Local energies of the Ising chain with a Dzyaloshinskii–Moriya term

Each site n ∈ ℤ has a spin ½, with Pauli matrices Xₙ, Yₙ, Zₙ, and

H = Σₙ [−ZₙZₙ₊₁ + XₙZₙ₊₁ − ZₙXₙ₊₁ − Xₙ].

Bound the ground-state energy per site, e, by Barta's inequality with Jastrow functions.

Bounds are rounded outwards (lower ones down, upper ones up). Gaps come from the printed bounds.

No pattern of turns by π about z, repeating every one or two sites, makes all off-diagonal elements negative. So replace each by minus its size, which gives an energy e′ ≤ e. The gaps below include e − e′. The ground state is then nonnegative, so for any ψ > 0, e′ is an average of the local energy Hψ/ψ per site over configurations, and at least its minimum.

For ψ = 1 the local energy is −2 on the repeated pattern ↑, 0 on ↑↓, −4/3 on ↑↑↓ and −1.5 on ↑↑↑↓, and a search of all patterns finds nothing lower than −2.

For ψ = Πₙ u^((1/2) ZₙZₙ₊₁) v^((1/2) ZₙZₙ₊₂), lowering Zₙ multiplies ψ by u^(−Zₙ₋₁ − Zₙ₊₁) v^(−Zₙ₋₂ − Zₙ₊₂) (with the values before the move).

pattern | local energy | at u = 14/9, v = 15/16
↑ | −1 − u⁻²v⁻² | −1.4702
↑↓ | 1 − u²v⁻² | −1.7531
↑↑↓ | −1 − (1/3)u²v² | −1.7089
↑↑↑↓ | −0.25(u⁻²v² + u²v²) − v⁻² | −1.7603
↑↑↓↓ | −2v² | −1.7578
↑↑↑↓↓↓ | −5/3 − (1/3)u⁻²v² | −1.7877
↑↑↑↓↑↓↓↓ | −0.25 − 0.25(u⁻²v² + u²) − 0.75v⁻² | −1.7991

Each piece of the local energy depends on at most five consecutive spins, so a configuration is a path through overlapping words, and the lowest is a cycle. The table shows a few, including the lowest from a search of them all, the pattern ↑↑↑↓↑↓↓↓, so e ≥ −1.7991.

A matrix-product state of bond dimension 32 gives e ≤ −1.555. Each row below optimizes one factor for every product of z components of its type. The factors printed above were simplified, so a row of the same type can do better. A gap is the distance to −1.555 as a fraction of |e| ≈ 1.555.

products | factors | e ≥ | gap | some lowest patterns | time
one site | 1 | −2 | 29% | ↑, ↓ | 0.01 s
pairs, distance ≤ 1 | 2 | −2 | 29% | ↑, ↓, ↑↑↓↓ | 0.01 s
pairs, distance ≤ 2 | 3 | −1.790 | 15% | ↑↑↓↓, ↑↑↑↓↓↓, ↑↑↑↓↑↓↓↓ | 0.01 s
pairs, distance ≤ 3 | 4 | −1.730 | 11% | ↑↑↑↑↓, ↑↓↓↓↓, ↑↑↑↓↓↓ | 0.03 s
pairs, distance ≤ 4 | 5 | −1.724 | 11% | ↑↑↑↑↓↑↑↑↓↓↓, ↑↑↑↓↓↓↑↓↓↓↓, ↑↑↑↑↓↓↑↑↓↓↓↓ | 0.03 s
pairs, distance ≤ 5 | 6 | −1.724 | 11% | ↑↑↑↑↓↑↑↑↓↓↓, ↑↑↑↓↓↓↑↓↓↓↓, ↑↑↑↑↓↓↑↑↓↓↓↓ | 0.02 s
pairs, distance ≤ 6 | 7 | −1.724 | 11% | ↑↑↑↓↓↓, ↑↑↑↑↓↓↑↑↓↓↓↓ | 0.1 s
degree ≤ 4, distance ≤ 4 | 15 | −1.699 | 9.3% | ↑↑↑↑↑↓, ↑↓↓↓↓↓, ↑↑↑↑↑↓↓ | 0.1 s
degree ≤ 4, distance ≤ 5 | 26 | −1.695 | 9.0% | ↑, ↓, ↑↓ | 0.8 s

So local energies and that state give −1.695 ≤ e ≤ −1.555. The lower bound comes from the optimized factors of the row “degree ≤ 4, distance ≤ 5”, by a separate certificate that is not printed. For comparison, locally translation-invariant density matrices on six spins give e ≥ −1.597 (0.1 s), a gap of 0.042, which is 3.3 times narrower than the 0.140 of local energies. Altogether, with those density matrices, −1.597 ≤ e ≤ −1.555.